Seven quantum particles joined as a network of 16 bonds: bounds from springs

Seven distinguishable particles of mass 1, except that number 7 has mass 4, move in the three-dimensional continuum at zero total momentum. They are bonded along 14, 15, 16, 17, 24, 25, 26, 27, 34, 35, 36, 37, 46, 47, 56, 57, and H = Σpᵢ²/2mᵢ + Σ_bonds v(r), with ħ = 1. Bound the ground-state energy E for v = √r and v = r⁶.

Bounds are rounded outwards (lower ones down, upper ones up), and the constants in their formulas in the safe direction. Percentages come from the printed numbers.

If the kinetic energy is at least Σap², with each p conjugate to its bond, then E is at least the sum of the lowest levels e(a) of ap² + v. The naive split divides each particle's 1/2m equally among its bonds. Any springs kr²/2 on the bonds give a split that wastes nothing: if their ground state has ⟨r²⟩ = (3/2)D on a bond, then a = kD²/2 and p = Σₗ⟨rₗ·r⟩pₗ/⟨r²⟩ (optimized Hall–Post). In the tables D, a and e are rounded down in turn, and sums count each bond of a row. For k = 1 the normal modes' z = ω² solve (z − 2)(z − 4)²(z − 5)(4z − 25)(z − 7) = 0, and are 2, 4, 4, 5, 6.25, 7, so Σω = ΣD ≈ 12.80.
bonds | naive a | D | a
14, 15, 24, 25, 34, 35 | 1/8 + 1/10 = 9/40 | 0.87191 | 0.38011
16, 26, 36 | 1/8 + 1/10 = 9/40 | 0.87095 | 0.37927
17, 27, 37 | 1/8 + 1/40 = 3/20 | 0.67934 | 0.23075
46, 56 | 1/10 + 1/10 = 1/5 | 0.82422 | 0.33966
47, 57 | 1/10 + 1/40 = 1/8 | 0.63261 | 0.20009

For v = √r, scaling gives e(a) ≥ 1.83339 a^(1/5). The best springs obey k ∝ 1/D^(3/4), solved by iteration (0.06 s) and rounded.
bond | naive e | e at k = 1 | tuned k | D | a | e
14 (×6) | 1.360 | 1.5109 | 0.76 | 0.97369 | 0.36026 | 1.4947
16 (×3) | 1.360 | 1.5102 | 0.75 | 0.98678 | 0.36515 | 1.4988
17 (×3) | 1.254 | 1.3673 | 0.94 | 0.73190 | 0.25176 | 1.3914
46 (×2) | 1.328 | 1.4772 | 0.79 | 0.92869 | 0.34067 | 1.4781
47 (×2) | 1.209 | 1.3289 | 1 | 0.67412 | 0.22721 | 1.3631
Summing over bonds gives E ≥ 21.076 (naive), 23.3101 (k = 1) and 23.3212 (tuned k). Parabolas α + 0.325 kr²/2 that touch v lie above it, so envelope theory gives Σα + (3/2)Σω ≤ 14.808 + 17.310 × √0.325, and E ≤ 24.677. A Gaussian with variances sD has ⟨H⟩ ≤ 4.3275/s + 19.117 s^(1/4), so E ≤ 23.427 at s = 0.924. Write it as exp(−ρ²/4s). Any function of this hyperradius ρ sees at most −0.96167∇² + 9.3792 √ρ in 18 dimensions, the operator that reproduces those terms, so E ≤ 23.405.
Thus 23.3212 ≤ E ≤ 23.405. Relative to the best upper bound, the three splits fall short by 10%, 0.41% and 0.36%, and the envelope misses by 5.4%. Tuning the springs closes 12% of the gap left at k = 1.

For v = r⁶, scaling gives e(a) ≥ 4.33859 a^(3/4). The best springs obey k ∝ D², solved by iteration (0.06 s) and rounded.
bond | naive e | e at k = 1 | tuned k | D | a | e
14 (×6) | 1.417 | 2.1002 | 1 | 0.9079 | 0.4121 | 2.2315
16 (×3) | 1.417 | 2.0968 | 0.98 | 0.8985 | 0.3955 | 2.1637
17 (×3) | 1.045 | 1.4444 | 0.7 | 0.7579 | 0.2010 | 1.3024
46 (×2) | 1.297 | 1.9303 | 0.89 | 0.8590 | 0.3283 | 1.8817
47 (×2) | 0.912 | 1.2979 | 0.62 | 0.7173 | 0.1595 | 1.0950
Summing over bonds gives E ≥ 20.306 (naive), 29.6812 (k = 1) and 29.7407 (tuned k). Parabolas α + 3.34 kr²/2 that touch v lie below it, so envelope theory gives Σα + (3/2)Σω ≥ −11.067 + 18.149 × √3.34, and E ≥ 22.101. A Gaussian with variances sD has ⟨H⟩ ≤ 4.5375/s + 1048.0 s³, so E ≤ 31.041 at s = 0.195. Functions of its hyperradius see at most −1.0084∇² + 0.13233 ρ⁶ in 18 dimensions, so E ≤ 30.667.
Thus 29.7407 ≤ E ≤ 30.667. Relative to the best upper bound, the three splits fall short by 34%, 3.2% and 3.0%, and the envelope misses by 28%. Tuning the springs closes 6% of the gap left at k = 1.